Making a bootstrap see the offset charge of a Cooper-pair box with Josephson energy −2 cos φ + cos 4φ

An island has H = 4(n − g)² + V in units of e²/2C, with V = −2 cos φ + cos 4φ and offset charge g = 0.5. The phase has period 2π, and n = −i d/dφ counts Cooper pairs, with no cut-off. Bound the ground energy E₀.

Bounds, including those on the charging energy, ε and the shift, are rounded outwards (lower ones down, upper ones up). Gaps and percentages come from the printed numbers.

The charging energy is 4n² − 4n + 1. With u = exp(iφ), n − g has the same commutators as n, so squares alone can't prove more than the ground energy at g = 0. But charges are integers, which makes P = n(n − 1) nonnegative.

Subtracting
  2.1n(n − 1)
leaves the charging energy 1.9n² − 1.9n + 1, which is at least 0.525 for all real n. Its offset can only raise the energy, so E₀ ≥ 0.525 + min ε, where ε is the local energy of any exp F under 1.9n² + V. Take
  F = 0.47 cos φ − 0.03 cos 4φ
  ∂F = −0.47 sin φ + 0.12 sin 4φ
  ε = −0.223535 − 1.107 cos φ + 0.209855 cos 2φ + 0.10716 cos 3φ + 0.088 cos 4φ − 0.10716 cos 5φ + 0.01368 cos 8φ
A sum of squares proves ε ≥ −1.11, so E₀ ≥ −0.585. On the charge states −1, 0, 1, 2,
  H = [9, −1, 0, 0; −1, 1, −1, 0; 0, −1, 1, −1; 0, 0, −1, 9],
and the vector (0.11, 1, 1, 0.11) gives E₀ ≤ −0.1097.

Level L imposes ⟨O†O⟩ ≥ 0 on products of up to L of V's exponentials, or up to L − 1 and one charge, and ⟨O†PO⟩ ≥ 0 on products of up to L − 1. The duals are checked exactly. The gap is the distance to the best upper bound, relative to the shift E₀(g) − E₀(0) ≈ 0.345.

L | free moments | lower bound without P | with P | gap | seconds
1 | 10 | −0.83 | −0.66 | 1.6 | 0.02
2 | 32 | −0.4632 | −0.1221 | 0.012 | 0.05
3 | 56 | −0.4628368 | −0.1180850 | 9.9×10⁻⁶ | 0.2

A trial state with |n| ≤ 30 gives E₀ ≤ −0.1180816. At g = 0, the last bound without P and a similar trial state put E₀(0) in [−0.4628368, −0.4628367], so the shift lies in [0.3447517, 0.3447552]. At level 2 the heaviest term with P is about 2.6 O†PO, with O ≈ 1 − 0.1u − 0.1u⁻¹, rounded to tenths and without any smaller terms.

kept at level 2 (selected cases) | lower bound | part of the full gain
no P | −0.4632 | 0%
only ⟨P⟩ ≥ 0 | −0.2713 | 56.3%
everything | −0.1221 | 100%

The last optimum without P has ⟨n⟩ = g and ⟨n(n − 1)⟩ = −0.15, which no integer charge allows.

As the offset varies:

g | E₀, from level 2 and a trial state
0.1 | [−0.4409, −0.4371]
0.2 | [−0.3700, −0.3645]
0.3 | [−0.2675, −0.2611]
0.4 | [−0.1671, −0.1615]